Which occupied and virtual blocks of T1 and T2 matter: 10 electrons in 8 orbitals of the molecule S=NCl with its S–N bond stretched to 2.30 Å

The molecule ClNS (SMILES S=NCl), with its S–N bond stretched from 1.52 to 2.30 Å. It lies in the xy plane. Bond lengths in Å: N–Cl 1.75. We keep 10 electrons in 8 localized RHF/def2-SVP orbitals, and freeze the other 30. Filled in the mean field: 1 = s(S), 2 = σ(N–Cl), 3 = p(N), 4 = pz(S), 5 = p(S). Empty: 6 = p′(S), 7 = pz(N), 8 = σ*(N–Cl).

H = Σ h_pq E_pq + ½ Σ (pq|rs)(E_pq E_rs − δ_qr E_ps), where E_pq = a_p†a_q + b_p†b_q, and a and b annihilate up and down electrons. Our bounds are for this finite model, defined by these rounded integrals, with h_pq = h_qp, (pq|rs) = (qp|rs) = (rs|pq) and all others zero. Repulsion integrals under 8 were replaced by their mean field. All energies are in millihartree.
h11 = −3882, h22 = −3543, h33 = −3561, h44 = −3323, h55 = −3318, h66 = −3417, h77 = −3403, h88 = −2880, h12 = 13, h13 = −62, h16 = 190, h18 = −24, h23 = 9, h25 = −15, h26 = −56, h28 = −509, h35 = −12, h36 = 24, h47 = −32, h58 = 22, h68 = −2
(11|11) = 526, (11|22) = 185, (11|33) = 238, (11|44) = 460, (11|55) = 476, (11|66) = 458, (11|77) = 225, (11|88) = 185, (22|22) = 628, (22|33) = 478, (22|44) = 199, (22|55) = 185, (22|66) = 240, (22|77) = 481, (22|88) = 559, (33|33) = 642, (33|44) = 250, (33|55) = 232, (33|66) = 316, (33|77) = 571, (33|88) = 487, (44|44) = 445, (44|55) = 408, (44|66) = 401, (44|77) = 244, (44|88) = 198, (55|55) = 474, (55|66) = 409, (55|77) = 220, (55|88) = 185, (66|66) = 455, (66|77) = 294, (66|88) = 244, (77|77) = 628, (77|88) = 496, (88|88) = 552
(14|14) = 98, (15|15) = 105, (16|16) = 93, (23|23) = 25, (27|27) = 20, (28|28) = 159, (36|36) = 53, (37|37) = 30, (38|38) = 24, (45|45) = 25, (46|46) = 24, (47|47) = 34, (56|56) = 25, (67|67) = 9, (78|78) = 26
(11|18) = 9, (11|26) = 23, (11|28) = 28, (11|36) = −63, (11|47) = −61, (11|58) = −17, (22|16) = −35, (22|26) = −22, (22|28) = 45, (22|36) = 81, (22|47) = 64, (22|58) = 17, (33|16) = −52, (33|26) = −16, (33|28) = 157, (33|36) = 107, (33|47) = 74, (33|58) = 11, (33|68) = −17, (44|16) = −11, (44|26) = 17, (44|28) = 32, (44|36) = −44, (44|47) = −52, (44|58) = −12, (55|18) = 8, (55|26) = 19, (55|28) = 26, (55|36) = −52, (55|47) = −48, (55|58) = −17, (66|13) = 8, (66|16) = −13, (66|26) = 18, (66|28) = 54, (66|36) = −36, (66|47) = −28, (66|58) = −10, (77|16) = −43, (77|26) = −17, (77|28) = 147, (77|36) = 96, (77|47) = 88, (77|58) = 12, (77|68) = −16, (88|16) = −36, (88|26) = −22, (88|28) = 66, (88|36) = 85, (88|47) = 67, (88|58) = 16
(12|16) = 8, (13|16) = −24, (14|17) = −25, (14|46) = −8, (16|28) = −11, (16|47) = −11, (23|38) = 21, (23|68) = 8, (26|36) = −10, (26|47) = −8, (27|78) = 20, (28|36) = 39, (28|47) = 26, (28|68) = −13, (36|47) = 33

We want the energy E of the lowest singlet to within 0.5, using only some blocks of the three-index conditions. A block takes each factor from one class of the mean field's orbitals: occupied (o), {1,2,3,4,5}; virtual (v), {6,7,8}. The variational 2-RDM (two-electron reduced density matrix) lower bound, or bootstrap, is a semidefinite program. Its unknowns are the one- and two-body moments (expectation values), and it minimizes ⟨H⟩ under conditions that the true state meets. The moments that it finds, the minimizer, need not be those of any state. They can be taken real, and averaged over spin rotations and the changes of orbitals' signs that leave H unchanged. We start with the sum rules ⟨N⟩ = 10, ⟨E_pq N⟩ = 10⟨E_pq⟩ and ⟨S²⟩ = 0, and with ⟨O†O⟩ ≥ 0 for every O that removes two electrons (the P condition), adds two (Q) or moves one (G). At each step we try further conditions, shortlist them, and from that list keep the cheapest that meets the target, or else the cheapest that gains at least half as much as the best. A new block can be a matrix of its own, or share one with other blocks, which adds the entries between them. If it joins the last matrix that we kept, we count only the rise in cost.

For orbital 1, say, α1 = a1†a1, β1 = b1†b1, α1′ = 1 − α1, n1 = E11, m1 = 2 − n1, S1 is its spin, and z1 projects on zero occupation. A configuration lists the number of electrons in each orbital. The upper bound comes from a trial state, here the lowest singlet eigenvector, at −20759.14. Its main configurations, with their weights rounded down, are 22112110 41.1%, 22212010 28.7%, 22222000 16.7%, 22122100 7.2%, 22202020 0.97%, 20112112 0.62%. Numbers are computed in floating point unless they are called proved. Proved bounds are rounded outwards. Unproved energies and gains can be off by 1 in their last digit, as we round them so that they add up. Working uses the printed numbers, an expectation value given without working uses the unrounded moments, and a 0 may be a small number rounded.

Step 1. P, Q and G give −20777.93, which leaves a gap of 18.79. We show a few of the moments, rounded, in units of 10⁻³. We mostly pick ones that differ a lot from the trial state's, or that a test below depends on.
moment | meaning | trial state | minimizer
m4 | holes in pz(S) | 768 | 680
m5 | holes in p(S) | 6 | 119
z5 | p(S) empty | 1 | 10
S5·S7 | spin correlation of p(S) and pz(N) | 0 | −75
E63 | an electron from p(N) to p′(S) | −610 | −593
E43E73 | electrons from p(N) to pz(S) and from p(N) to pz(N) | 39 | 58
E63E74 | electrons from p(N) to p′(S) and from pz(S) to pz(N) | −538 | −669
Against the trial state, the minimizer changes the terms of H that move no electrons by +7.1. Among the others, it saves most on moving two electrons from p(N) and pz(S) to p′(S) and pz(N) (−8.7), then an electron from p(N) to p′(S) (−7.8), then a pair from σ(N–Cl) to σ*(N–Cl) (−6.2).
With K = n6 + n7 + n8 electrons excited, ⟨K(K − 1)⟩/⟨K⟩ would be 1 for double excitations alone. It is 0.85 in the trial state and 1.01 in the minimizer, whose excitations come in larger bunches.

To find the numbered tests, we scan thousands of simple three-index inequalities at the minimizer, and pick a few that it breaks, favouring short ones with a large estimated gain.

Erdahl's T2 condition is ⟨O†O + OO†⟩ ≥ 0 for any sum O of products of a creator followed by two annihilators. The three-body terms cancel.
(1) This tests the spins and occupations of p(S), pz(N) and σ*(N–Cl) with the T2 operators u = b5†a5a7, v = b8†a7a8 and w = b2†a2a7, writing (u,v) for ⟨u†v + vu†⟩.
(u,u) = ⟨α5β5′α7 + α5′β5α7′⟩ = ⟨α5′ − α5′β5′ − α5′α7 + β5′α7⟩ = 60 − 10 − 55 + 4 = −1, which is already impossible
(v,v) = ⟨α7α8β8′ + α7′α8′β8⟩ = ⟨β8 + α7α8 − α7β8 − α8β8⟩ = 30 + 15 − 15 − 21 = 9
(w,w) = ⟨α2β2′α7 + α2′β2α7′⟩ = ⟨α2′ − α2′β2′ − α2′α7 + β2′α7⟩ = 24 − 20 − 11 + 11 = 4
(u,v) = ⟨a5†b8†b5a8⟩ = 7
(u,w) = ⟨−a2†b5†b2a5⟩ = 4
(v,w) = ⟨a2†b8†b2a8⟩ = 1
For O = 3u − 2v − w, (O,O) = 9(−1) + 4(9) + 4 − 12(7) − 6(4) + 4(1) = −73, which is impossible. The trial state gives 30.

T1 is like T2, but for products of three annihilators.
(2) This tests the amplitude for moving two electrons from p(N) to pz(S) and pz(N) with the T1 operators u = a4a7b7 and v = a3b3a7.
(u,u) = ⟨α4α7β7 + α4′α7′β7′⟩ = ⟨α4′ − α4′α7 − α4′β7 + α7β7⟩ = 340 − 340 − 30 + 24 = −6, which is already impossible
(v,v) = ⟨α3β3α7 + α3′β3′α7′⟩ = ⟨α7 + α3′β3′ − α3′α7 − β3′α7⟩ = 390 + 15 − 98 − 146 = 161
(u,v) = ⟨−a4†b7†b3a3⟩ = −29
For O = 6u + v, (O,O) = 36(−6) + 161 + 12(−29) = −403, which is impossible. The trial state gives 82.

A condition's cost is its number of Lagrange multipliers: one for an equation or inequality, and r(r + 1)/2 for each spin block with r rows, which makes 6304 for P, Q and G. Its least eigenvalue is that of its matrix at the current minimizer, in the moments' units, with a row for each distinct product of operators. Its gain is the rise in the bound when we add it and solve again.
condition | cost | least eigenvalue | gain
T1 on ooo | 875 | 271 | 0.00
T1 on oov | 3315 | −6.3 | 0.51
T1 on ovv | 1155 | −13 | 0.63
T1 on vvv | 37 | 221 | 0.00
T2 on o†oo | 9150 | −6.1 | 0.12
T2 on o†ov | 14175 | −9.2 | 1.11
T2 on o†vv | 1155 | 216 | 0.00
T2 on v†oo | 3315 | 244 | 0.00
T2 on v†ov | 5130 | −9.1 | 0.51
T2 on v†vv | 423 | 4.7 | 0.00
We keep T1 on ovv, and the gap falls to 18.16.

Step 2. The unit is now 10⁻⁴.
moment | meaning | trial state | minimizer
m5 | holes in p(S) | 58 | 1067
z2 | σ(N–Cl) empty | 138 | 201
m2n8 | holes in σ(N–Cl) times electrons in σ*(N–Cl) | 636 | 914
S5·S7 | spin correlation of p(S) and pz(N) | −2 | −552
E63 | an electron from p(N) to p′(S) | −6100 | −5906
⟨K(K − 1)⟩/⟨K⟩ is 1.02, against 0.85 in the trial state.

(3) This tests the amplitude for moving a pair from p(N) to σ*(N–Cl) with the T1 operators u = a2a8b8, v = a2a3b3 and w = a2a7b7.
(u,u) = ⟨α2α8β8 + α2′α8′β8′⟩ = ⟨α2′ − α2′α8 − α2′β8 + α8β8⟩ = 236 − 233 − 224 + 225 = 4
(v,v) = ⟨α2α3β3 + α2′α3′β3′⟩ = ⟨1 − α2′ − α3′ − β3′ + α2′α3′ + α2′β3′ + α3′β3′⟩ = 10000 − 236 − 2684 − 2684 + 113 + 102 + 134 = 4745
(w,w) = ⟨α2α7β7 + α2′α7′β7′⟩ = ⟨α2′ − α2′α7 − α2′β7 + α7β7⟩ = 236 − 107 − 116 + 286 = 299
(u,v) = ⟨a8†b8†b3a3⟩ = −327
(u,w) = ⟨a8†b8†b7a7⟩ = −2
(v,w) = ⟨a7†b7†b3a3⟩ = −289
For O = 17u + v + w, (O,O) = 289(4) + 4745 + 299 + 34(−327) + 34(−2) + 2(−289) = −5564, which is impossible. The trial state gives 2773.

(4) This tests the amplitude for moving an electron from σ(N–Cl) to p(N) with the T2 operators u = b2†a2a4, v = b2†a3a4 and w = b3†a2a4.
(u,u) = ⟨α2β2′α4 + α2′β2α4′⟩ = ⟨β2′ − α2′β2′ + α2′α4′ − β2′α4′⟩ = 236 − 201 + 24 − 80 = −21, which is already impossible
(v,v) = ⟨β2′α3α4 + β2α3′α4′⟩ = ⟨β2′ − β2′α3′ − β2′α4′ + α3′α4′⟩ = 236 − 102 − 80 + 812 = 866
(w,w) = ⟨α2β3′α4 + α2′β3α4′⟩ = ⟨β3′ − α2′β3′ + α2′α4′ − β3′α4′⟩ = 2684 − 102 + 24 − 1301 = 1305
(u,v) = ⟨a3†a2β2′ − a3†a2α4′⟩ = −22 − 97 = −119
(u,w) = ⟨−b3†b2 + b3†b2α2′ + b3†b2α4′⟩ = −32 + (−22) + (−13) = −67
(v,w) = ⟨−a3†b3†b2a2⟩ = −41
For O = 14u + 2v + w, (O,O) = 196(−21) + 4(866) + 1305 + 56(−119) + 28(−67) + 4(−41) = −8051, which is impossible. The trial state gives 7842.

From here on we list a block on its own only if its least eigenvalue is negative, and among the six lowest for single blocks. We try only a few shared matrices: up to five that add a block to the last matrix that we kept and, from step 3, up to two that pair new blocks of the other type, T1 or T2. Where there are more to choose from, we compare their least eigenvalues, and favour low ones. We solve with 12 conditions, and list 7.
condition | cost | least eigenvalue | gain
T1 on oov | 3315 | −71 | 0.57
T2 on o†oo | 9150 | −45 | 0.11
T2 on o†ov | 14175 | −68 | 0.65
T2 on v†ov | 5130 | −49 | 0.35
T1 on ovv and ooo in one matrix | 2825 | −56 | 0.99
T1 on ovv and oov in one matrix | 7140 | −138 | 3.68
T1 on ovv and vvv in one matrix | 412 | −59 | 0.58
We keep T1 on ovv and oov in one matrix, and the gap falls to 14.48.

Step 3.
moment | meaning | trial state | minimizer
m5 | holes in p(S) | 58 | 714
z1 | s(S) empty | 8 | 17
S1·S6 | spin correlation of s(S) and p′(S) | −46 | −52
S5·S7 | spin correlation of p(S) and pz(N) | −2 | −244
E63E74 | electrons from p(N) to p′(S) and from pz(S) to pz(N) | −5381 | −6669

(5) This tests the amplitude for moving an electron from p(N) to p′(S) with the T2 operators u = b1†a1a6, v = b1†a1a3 and w = b1†a1a2.
(u,u) = ⟨α1β1′α6 + α1′β1α6′⟩ = ⟨α1′ − α1′β1′ − α1′α6 + β1′α6⟩ = 1
(v,v) = ⟨α1β1′α3 + α1′β1α3′⟩ = ⟨β1′ − α1′β1′ + α1′α3′ − β1′α3′⟩ = 32
(w,w) = ⟨α1β1′α2 + α1′β1α2′⟩ = ⟨β1′ − α1′β1′ + α1′α2′ − β1′α2′⟩ = 35
(u,v) = ⟨−a6†a3α1′ + a6†a3β1′⟩ = −9
(u,w) = ⟨−a6†a2α1′ + a6†a2β1′⟩ = 8
(v,w) = ⟨−a3†a2α1′ + a3†a2β1′⟩ = 2
For O = 7u + 2v − w, (O,O) = 49(1) + 4(32) + 35 + 28(−9) − 14(8) − 4(2) = −160, which is impossible. The trial state gives 140.

We solve with 12 conditions, and list 7.
condition | cost | least eigenvalue | gain
T2 on o†oo | 9150 | −1.8 | 0.01
T2 on o†ov | 14175 | −21 | 0.07
T2 on v†ov | 5130 | −27 | 0.05
T1 on ovv, oov and ooo in one matrix | 6125 | −236 | 2.96
T1 on ovv, oov and vvv in one matrix | 1042 | −251 | 2.91
T2 on o†ov and o†vv in one matrix | 23205 | −128 | 0.51
T2 on o†oo and o†ov in one matrix | 45825 | −62 | 1.07
We keep T1 on ovv, oov and vvv in one matrix, and the gap falls to 11.57.

Step 4.
moment | meaning | trial state | minimizer
m4 | holes in pz(S) | 7675 | 7199
m5 | holes in p(S) | 58 | 747
S5·S7 | spin correlation of p(S) and pz(N) | −2 | −248
E63 | an electron from p(N) to p′(S) | −6100 | −5951
E34E76 | electrons from pz(S) to p(N) and from p′(S) to pz(N) | 274 | −505
Against the trial state, the minimizer changes the terms of H that move no electrons by +8.8. Among the others, it saves most on moving an electron from p(N) to p′(S) (−4.9), then two electrons from p(N) and pz(S) to p′(S) and pz(N) (−4.4), then an electron from pz(S) to pz(N) (−4.1).

(6) This tests the amplitude for moving two electrons from pz(S) and p′(S) to p(N) and pz(N) with the T2 operators u = b4†a4a7, v = b3†a3a7 and w = b3†a4a6.
(u,u) = ⟨α4β4′α7 + α4′β4α7′⟩ = ⟨α4′ − α4′β4′ − α4′α7 + β4′α7⟩ = 3600 − 186 − 3546 + 210 = 78
(v,v) = ⟨α3β3′α7 + α3′β3α7′⟩ = ⟨α3′ − α3′β3′ − α3′α7 + β3′α7⟩ = 2648 − 116 − 948 + 1410 = 2994
(w,w) = ⟨β3′α4α6 + β3α4′α6′⟩ = ⟨α4′ − β3′α4′ + β3′α6 − α4′α6⟩ = 3600 − 1311 + 203 − 869 = 1623
(u,v) = ⟨−a3†b4†b3a4⟩ = −541
(u,w) = ⟨−a7†b3†b4a6⟩ = 158
(v,w) = ⟨a3†a7†a6a4⟩ = −94
For O = 11u + 2v − w, (O,O) = 121(78) + 4(2994) + 1623 + 44(−541) − 22(158) − 4(−94) = −3867, which is impossible. The trial state gives 2428.

We solve with 10 conditions, and list 6.
condition | cost | least eigenvalue | gain
T2 on o†oo | 9150 | −2.7 | 0.02
T2 on o†ov | 14175 | −39 | 0.21
T2 on v†ov | 5130 | −31 | 0.10
T1 on ovv, oov, vvv and ooo in one matrix | 6455 | −129 | 2.05
T2 on o†ov and v†oo in one matrix | 30990 | −67 | 0.56
T2 on o†ov and v†vv in one matrix | 19323 | −62 | 0.28
The last addition has raised the gain of T2 on o†ov from 0.07 to 0.21. We keep T1 on ovv, oov, vvv and ooo in one matrix, and the gap falls to 9.52.

In one more step we solve with 8 conditions, but the one that we would keep narrows the gap by only 3%. We stop without it.

T2′ extends T2 by letting each of its two squares add its own single annihilators, on any of the same orbitals, to O.
These four additions cost 15792, and fall short of the target. For comparison, P, Q and G would leave 9.52 with all of T1 at a cost of 15792, or 2.28 with all of T2′ at a cost of 164856.

For the conditions that we kept, the Lagrange multipliers write H as a constant plus terms with nonnegative expectation values (a sum-of-squares certificate, too long to print). Rounding them and the trial state, checking in exact arithmetic and rounding the result outwards proves −20768.66 ≤ E ≤ −20759.14.
Evaluating the certificate in the trial state shows where the remaining gap is, rounded so as to add up: 1.67 in Q, 3.82 in G and 4.03 in T1 on ovv, oov, vvv and ooo in one matrix. The other condition has under 0.01.